Barta's bound for the XY model on a triangulated polyhedron with 11 vertices

For 11 spins 1/2, H = Σ (−SᵢˣSⱼˣ − SᵢʸSⱼʸ) over 27 bonds: the path 1–2–…–11, 1–3, 1–4, 2–4, 2–6, 2–7, 3–5, 3–6, 4–7, 5–7, 5–8, 5–11, 6–9, 6–11, 7–9, 8–10, 8–11, 9–11. Bound the lowest energy E with total Sᶻ = 1/2, and the step from E to the lowest energy with Sᶻ = 3/2.

Bounds are rounded outwards (lower ones down, upper ones up) unless marked “about”, and the stars' minima are rounded down. Errors and the step's range come from the printed bounds.

Every exchange element is −1/2, though the graph has odd loops, so E ≥ min Hψ/ψ for any ψ > 0 on the 462 configurations with 5 spins down. If a counts antiparallel bonds, ψ = 1 has Hψ/ψ = −0.5a. As a is at most 18 and averages 27×2×5×6/(11×10) = 162/11, −9 ≤ E ≤ −7.363.

Take ψ = tᵃ with t = 1.09. Exchanging an antiparallel bond's spins adds −½t^(the change in a) to the diagonal energy. The worst configuration at each a:
a | configurations | down spins of the worst | Hψ/ψ
18 | 28 | {1,5,6,7,10} | −½(12t⁻¹ + 6t⁻²) ≥ −8.030
17 | 60 | {2,3,4,8,9} | −½(4t + 2 + 4t⁻¹ + 5t⁻² + 2t⁻³) ≥ −7.892
16 | 78 | {3,4,5,8,9} | −½(3t² + 2t + 5 + 3t⁻¹ + 2t⁻² + t⁻³) ≥ −7.977
15 | 96 | {1,5,7,8,9} | −½(t³ + 3t² + 3t + 5 + 2t⁻¹ + t⁻²) ≥ −7.903
14 | 102 | {2,4,7,8,9} | −½(2t⁴ + 4t² + 4t + 4) ≥ −7.968
13 | 42 | {2,4,5,7,8} | −½(t⁵ + t⁴ + t³ + 6t² + 2t + 2) ≥ −7.777
12 | 24 | {2,3,5,6,7} | −½(2t⁵ + 4t³ + 2t² + 2 + 2t⁻¹) ≥ −7.235
11 | 24 | {2…6} | −½(2t⁵ + 2t³ + t² + 2t + 4) ≥ −6.518
9 | 2 | {1,2,3,4,10} | −½(6t⁵ + 3t²) ≥ −6.399
8 | 6 | {1…5} | −½(2t⁵ + 4t³ + 2) ≥ −5.129
So E ≥ −8.030. Raising t worsens the row a = 16, and lowering it a = 18. Numerically, those values of a hold 22% and 12% of the true state's weight.

For comparison, a star of d bonds with Sᶻ = m has its lowest level at −Δ/4 − ½√((d+1)²/4 + (Δ² − 1)m²) if |m| ≤ (d − 1)/2, where Δ = 0 is the zz coupling. Its polarized states, at Δd/4, lie higher. H is half the sum of the stars of 3, 5 and 6 bonds around every site, with the minima −4/4, −6/4 and −½√(3.5² − 1×0.5²), so E ≥ ½(−2×1 − 6×1.5 − 3×1.733) = −8.0995.

The eigenvector certifies −7.61758 ≤ E ≤ −7.61757. Barta's and Rayleigh's bounds, each optimized, with parameters counted after symmetry and errors relative to that upper end:
  tᵃ (1 parameter): −8.002 (5.0%) and −7.571 (0.61%)
  a factor per bond and site (6 parameters): −7.743 (1.6%) and −7.61666 (0.012%)
  + pairs at distance 2 (9 parameters): −7.683 (0.86%) and −7.61725 (0.0042%)
  + all pairs (9 parameters): −7.683 (0.86%) and −7.61725 (0.0042%)
Rayleigh's best t is about 1.120, and at its unrounded value Barta's bound is about −8.3.

With 4 spins down, such functions give [−7.179, −7.12046]. So by them alone the step lies between −7.179 + 7.61725 = 0.43825 and −7.12046 + 7.683 = 0.56254. That sector's eigenvector certifies [−7.12064, −7.12063], and the two eigenvectors narrow the difference to [0.49693, 0.49695].